Bounds along a uniform stretch of Li₂H₂⁶⁺ (line)

Two electrons move in the continuum around fixed nuclei: Li(1), H(1), H(2) and Li(2) lie on a line in that order, with spacing R. In atomic units Ĥ = h₁ + h₂ + 1/r₁₂ + 13/R, with h = −∇²/2 − 3/r_Li(1) − 1/r_H(1) − 1/r_H(2) − 3/r_Li(2), and the last term of Ĥ is the Coulomb energy among the centres. The point group is D∞h, of whose rotations about the z axis only multiples of 45° are used to sort the states. Enclose the lowest singlet and triplet at R = 0.8, 1.25 and 2, and the two-electron levels between those sizes.

Bounds are rounded outwards (lower ones down, upper ones up), with a²L rounded down and the tangents' coefficients up. Gaps come from the printed numbers.

Certified lower bounds on the lowest few levels of h are:

R | 1σg | 1σu | 2σg | 2σu | 1πu
0.8 | −7.870 | −7.661 | −5.315 | −3.239 | −4.025
1.25 | −6.544 | −6.535 | −4.397 | −3.439 | −3.142
2 | −5.761 | −5.761 | −3.229 | −2.948 | −2.392

The electrons' repulsion is positive, so filling those levels gives a lower bound, called bare. Bazley's bound restores part of the repulsion, by the Cauchy–Schwarz inequality 1/r₁₂ ≥ (Q r₁₂ Q)⁻¹ on a set Q of orbital pairs. Correlated Gaussians give the upper bound. If that lies below Bazley's bound ρ on the next level of the same symmetry (or a later one, if several are treated together), their residual, weighted by the inverse kinetic energy, gives a third lower bound (Temple and Lehmann). The lowest singlet has no node and so is totally symmetric, while for other spins the lower bounds are taken over every symmetry and Gaussians are tried in the likeliest. The leading configurations' weights are uncertified. These first tables omit the Coulomb energy among the centres, and give in brackets the gap to the upper bound as a share of the trial function's mean electron repulsion W.

R | lowest singlet found | W | bare | Bazley | ρ | best enclosure
0.8 | ¹Σg⁺ (1σg)² 67%, (1σu)² 32% | 0.511 | −15.740 | −15.089 (1.4%) | −13.957 | [−15.0820447, −15.0820110] (0.0066%)
1.25 | ¹Σg⁺ (1σg)² 50%, (1σu)² 49% | 0.277 | −13.088 | −12.802 (3.0%) | −11.544 | [−12.7937240, −12.7936986] (0.0092%)
2 | ¹Σg⁺ (1σg)² 50%, (1σu)² 50% | 0.168 | −11.522 | −11.355 (7.8%) | −9.973 | [−11.34198362, −11.34197950] (0.0025%)

R | lowest triplet found | W | bare | Bazley | ρ | best enclosure
0.8 | ³Σu⁺ 1σg 1σu over 99% | 0.474 | −15.531 | −15.051 (0.89%) | −12.239 | [−15.04680616, −15.04680018] (0.0013%)
1.25 | ³Σu⁺ 1σg 1σu over 99% | 0.277 | −13.079 | −12.802 (3.0%) | −10.413 | [−12.7936361, −12.7936243] (0.0043%)
2 | ³Σu⁺ 1σg 1σu over 99% | 0.168 | −11.522 | −11.355 (7.8%) | −8.678 | [−11.34198265, −11.34197946] (0.0019%)

R | triplet − singlet with Bazley's bounds | with the best
0.8 | [0.0310110, 0.04219982] | [0.03520484, 0.03524452]
1.25 | [−0.0083014, 0.0083757] | [0.0000625, 0.0000997]
2 | [−0.01302050, 0.01302054] | [−0.00000315, 0.00000416]

Scaling lengths by R turns R²Ĥ into a kinetic energy plus R times a fixed potential, so for the total energy R²E is concave. At each size a, adding the centres' unrounded energy gives totals L ≤ E ≤ U. Chords of a²L bound R²E from below, and the trial function, of kinetic energy T, gives the tangent a²T + a(U − T)R from above. U is raised by 0.0001, which covers the rounding of T for R ≥ a/2.

a | singlet [L, U] | T | a²L | tangent | halfway to the next size
0.8 | [1.1679, 1.1681] | 8.5364 | 0.7474 | 5.4633 − 5.8946R | E(1.025) ∈ [−1.43, −0.55]
1.25 | [−2.3938, −2.3935] | 8.8367 | −3.7404 | 13.8074 − 14.0377R | E(1.625) ∈ [−4.38, −3.41]
2 | [−4.8420, −4.8418] | 8.9713 | −19.3680 | 35.8852 − 27.6262R | —

a | triplet [L, U] | T | a²L | tangent | halfway to the next size
0.8 | [1.2031, 1.2033] | 8.8412 | 0.7699 | 5.6584 − 6.1103R | E(1.025) ∈ [−1.42, −0.57]
1.25 | [−2.3937, −2.3935] | 8.8380 | −3.7402 | 13.8094 − 14.0393R | E(1.625) ∈ [−4.38, −3.41]
2 | [−4.8420, −4.8418] | 8.9713 | −19.3680 | 35.8852 − 27.6262R | —